Laser alignment of 3,3-dimethyldioxirane at 100 GW/cm²

Treat 3,3-dimethyldioxirane (SMILES CC1(C)OO1) as a rigid rotor with polarizabilities 7.01, 6.79 and 6.34 Å³ along its principal axes of inertia a, b and c (B3LYP/def2-SVPD), in a linearly polarized, nonresonant laser. With no angular momentum about the polarization, a state is a function of the polarization's direction n = (x, y, z) in that frame. In GHz, with L = −i n×∇ on the unit sphere, rounded rotational constants, a coupling of 0.3163 per Å³·GW/cm² and an isotropic shift dropped,

H = 6.51 L_x² + 5.88 L_y² + 4.16 L_z² − 21.2x² − 14.2y².

Ignoring nuclear spin, bound the ground level E, the distance δ to the lowest level that is odd under n → −n, and the alignment ⟨x²⟩. All claims are about this model, not about experiment.

Bounds, including derived ones, are rounded outwards (lower ones down, upper ones up). Percentages come from the printed numbers.

Write X = x², Y = y² and Z = z², so that X + Y + Z = 1. Since ‖(iL_x − w·yz)ψ‖² ≥ 0, L_x² ≥ w(Z − Y) − w²YZ for any real w, and cyclically for the other axes. The choices w = (−0.567, 1.11, −0.61) give

6.51 L_x² ≥ −3.69117(Z − Y) − 2.09289339YZ,
5.88 L_y² ≥ 6.5268(X − Z) − 7.244748ZX,
4.16 L_z² ≥ −2.5376(Y − X) − 1.547936XY,

so H ≥ U ≈ −12.1356X − 13.0464Y − 10.218Z − 2.0929YZ − 7.2447ZX − 1.5479XY. A quadratic on a triangle is lowest at a corner, or at a stationary point of an edge or of the inside. The corners give −12.1356, −13.0464 and −10.2180, and the stationary points −13.1149 at (0.632, 0, 0.368) and −13.1120 at (0.206, 0.794, 0). Hence E ≥ −13.115, where the potential alone gives −21.2.

The table shows what each square is worth, with the other w's optimized again. If the w's add to zero, U is the local energy of the exponential of a quadratic form, as in Barta's method. Slack is the distance to the best upper bound below, −12.6435618, relative to the zero-point energy 8.56.

choice | bound | slack
all three free | −13.115 | 5.5%
sum zero: (−0.54, 1.12, −0.58) | −13.145 | 5.9%
without 6.51 L_x² | −14.06 | 17%
without 5.88 L_y² | −15.29 | 31%
without 4.16 L_z² | −14.00 | 16%

From above, a constant has energy −35.4/3, so E ≤ −11.800, too high by 9.9% of the zero-point energy. To converge, keep the spherical harmonics of one parity up to degree J (Ritz's upper bound), and among the rest replace the potential by −21.2. That lowers H and leaves only degree J + 2 coupled, while higher degrees lie above 4.16(J + 4)(J + 5) − 21.2.

J (even, odd) | E | odd level | δ | time
0, 1 | [−13.0, −11.8] | [−5.90, −5.51] | [5.9, 7.5] | 10 ms
2, 3 | [−12.6440, −12.6391] | [−5.83635, −5.83561] | [6.8027, 6.8084] | 10 ms
4, 5 | [−12.6435656, −12.6435618] | [−5.83629740, −5.83629707] | [6.80726, 6.80727] | 10 ms

This passes the three squares at J = 0. Without the laser δ would be 10.04, so it is now 0.68 of that. E is concave in the coefficient 21.2 of −x², with slope −⟨x²⟩. It is at least −12.56071 at 21 and −12.72672 at 21.4, and at most −12.64356 midway. So (−12.56071 + 12.64356)/0.2 ≤ ⟨x²⟩ ≤ (−12.64356 + 12.72672)/0.2, and the a axis of 3,3-dimethyldioxirane has 0.4142 ≤ ⟨x²⟩ ≤ 0.4158. The last Ritz state has means (0.415, 0.327, 0.258) for (X, Y, Z), uncertified.

Gaps and ratios use the printed bounds unless stated. Intermediate decimals and uncertified values are each rounded from full precision.